TM gap above band 6 of a rectangular photonic crystal of round rods, with plane group p2gg

Light in the plane of an infinite crystal obeys −∇²E = (2πν)² εE, for the field perpendicular to the plane, where ν is 1 over the vacuum wavelength. The cell is spanned by perpendicular vectors of lengths 1 and 1.25. With centres in fractional coordinates, ε = 12 in discs of radius 0.07 centred at (0.15, 0.85), (0.35, 0.35), (0.65, 0.65) and (0.85, 0.15); ε = 12 in discs of radius 0.06 centred at (0, 1/2) and (1/2, 0); and ε = 1 elsewhere. Bound max ν₆(k) and min ν₇(k) over the Brillouin zone.

Bounds, including that on |k|, are rounded outwards (lower ones down, upper ones up). So are the percentages that bound gap/midgap, which come from the printed bounds on ν.

Wave vectors are listed in the reciprocal basis, so exp(2πi G·r) is periodic for integers G = (h, j), and |G|² = h² + 0.64j². The discs fill f = 4×π×0.07²/1.25 ≈ 0.04926 and 2×π×0.06²/1.25 ≈ 0.01810 of the cell. So ε has mean 1.741 and Fourier coefficients 11 × Σ f F S, where F = 2J₁(x)/x at x = 2π|G| × radius, and S is the mean of exp(−2πi G·r) over the centres. These are the first few, with each entry calculated from unrounded values:

G | G² | x | F | S | coefficient
(0, 1) | 0.64 | 0.35, 0.30 | 0.985, 0.989 | 0, 0 | 0
(1, 0) | 1 | 0.44, 0.38 | 0.976, 0.982 | 0, 0 | 0
(1, 1) | 1.64 | 0.56, 0.48 | 0.961, 0.971 | 0.345, −1 | −0.013
(0, 2) | 2.56 | 0.70, 0.60 | 0.939, 0.955 | −0.309, 1 | 0.033
(1, 2) | 3.56 | 0.83, 0.71 | 0.916, 0.938 | 0.769, 0 | 0.382
(2, 0) | 4 | 0.88, 0.75 | 0.906, 0.931 | −0.309, 1 | 0.033
(2, 1) | 4.64 | 0.95, 0.81 | 0.892, 0.920 | 0.769, 0 | 0.372

Write [g] for a function's matrix in the kept plane waves. Ritz's method, with [ε], gives upper bounds. By Cauchy–Schwarz, multiplication by a positive g is at least the operator that is [1/g]⁻¹ on those waves and 0 on the rest. Apply that to g = c − ε, with a constant c > 12. The omitted waves then decouple and see ε = c. So replacing [ε] by c − [1/g]⁻¹ gives lower bounds, so long as each omitted wave has |k + G|² ≥ cν².

Symmetry and time reversal leave 1/4 of the zone, a quadrilateral with corners Γ = (0, 0), Y = (0, 1/2), X = (1/2, 0) and S = (1/2, 1/2). There |k| ≤ 0.64032, so c = (least omitted |G| − 0.64032)²/1.14², rounded down, serves up to ν = 1.14. Where a coarse search puts the edges:

waves | next G² | c | ν₆ at Γ | ν₇ at (3/8, 0) | time
15 | 4 | 1.42 | ≤ 0.840, no lower bound | ≤ 1.106, no lower bound | 4 ms
47 | 11.56 | 5.86 | ≤ 0.778, no lower bound | ≤ 1.061, no lower bound | 7 ms
133 | 35.24 | 21.5 | [0.694, 0.741] | [1.006, 1.044] | 39 ms
353 | 89.96 | 60.1 | [0.7283, 0.7354] | [1.0317, 1.0357] | 0.4 s

With 353 waves, the symmetry points and corners have:

k | vacuum ν² | ν₆ | ν₇
Γ | 0, 16/25 (×2), 1 (×2), 41/25 (×4) | [0.728, 0.736] | [1.042, 1.047]
Y | 4/25 (×2), 29/25 (×4), 36/25 (×2) | [0.694, 0.701] | [1.058, 1.063]
X | 1/4 (×2), 0.89 (×4), 9/4 (×2) | [0.677, 0.684] | [1.032, 1.037]
S | 0.41 (×4), 1.69 (×4) | [0.713, 0.721] | [1.058, 1.063]

The quadratic form is convex in k. So on a triangle, the top Ritz value in the centre's six lowest states is greatest at a corner, and bounds ν₆ from above. Five triangles give ν₆ ≤ 0.756:

corners | its ν there
Γ, Y, (1/4, 1/4) | 0.756, 0.723, 0.732
Γ, (1/4, 0), (1/4, 1/4) | 0.752, 0.721, 0.726
(1/4, 0), X, (1/4, 1/4) | 0.720, 0.697, 0.735
(1/4, 1/4), Y, S | 0.728, 0.731, 0.746
(1/4, 1/4), X, S | 0.729, 0.706, 0.751

For ν₇, take the lower-bound form, replace it by its tangent in k at the centre, and add a large penalty, of rank six, on its own six lowest states there. The least eigenvalue is then at most ν₇², and concave in k, so it's least at a corner. Five triangles give ν₇ ≥ 0.996:

corners | its ν there
Γ, Y, (1/4, 1/4) | 1.008, 1.024, 1.017
Γ, (1/4, 0), (1/4, 1/4) | 1.020, 1.026, 1.016
(1/4, 0), X, (1/4, 1/4) | 1.026, 1.011, 1.024
(1/4, 1/4), Y, S | 1.025, 1.006, 1.023
(1/4, 1/4), X, S | 1.021, 0.996, 1.029

Now bisect the worst cell repeatedly, each half keeping its parent's bound if that is better.

triangles | max ν₆ ≤ | min ν₇ ≥ | gap/midgap ≥ | time
2 + 2 | 0.796 | 0.949 | 17.5% | 0.2 s
5 + 5 | 0.756 | 0.996 | 27.3% | 0.5 s
20 + 20 | 0.736 | 1.024 | 32.7% | 2.3 s
80 + 80 | 0.736 | 1.031 | 33.3% | 9.0 s
80 + 240 | 0.736 | 1.031 | 33.3% | 20 s

So 0.736 < ν < 1.031 has no TM mode. Conversely ν₆ ≥ 0.7283 at Γ and ν₇ ≤ 1.0357 at (3/8, 0), which encloses both edges and limits the ratio to 34.9%. Before rounding, the cutoff's uncertainty in those two levels makes up nearly all of the enclosures' combined width. The Ritz states of ν₆ at Γ and ν₇ at X hold 83% and 28% of their electric energy where ε = 12.

TE modes fill this gap: band 4 runs from below 0.606 at S to above 0.948 at Y and band 5 runs from below 0.916 at X to above 1.135 at S.

With 147 waves and other sizes:

radius | max ν₆ | min ν₇
0.055, 0.045 | [0.743, 0.870] | [1.033, 1.095]
0.065, 0.055 | [0.691, 0.779] | [0.996, 1.068]
0.075, 0.065 | [0.645, 0.708] | [0.952, 1.034]
0.085, 0.075 | [0.603, 0.652] | [0.903, 0.990]

Raising ε anywhere lowers every frequency, so 0.87 < ν < 0.903 stays free of TM modes even if each radius errs independently by up to 0.015.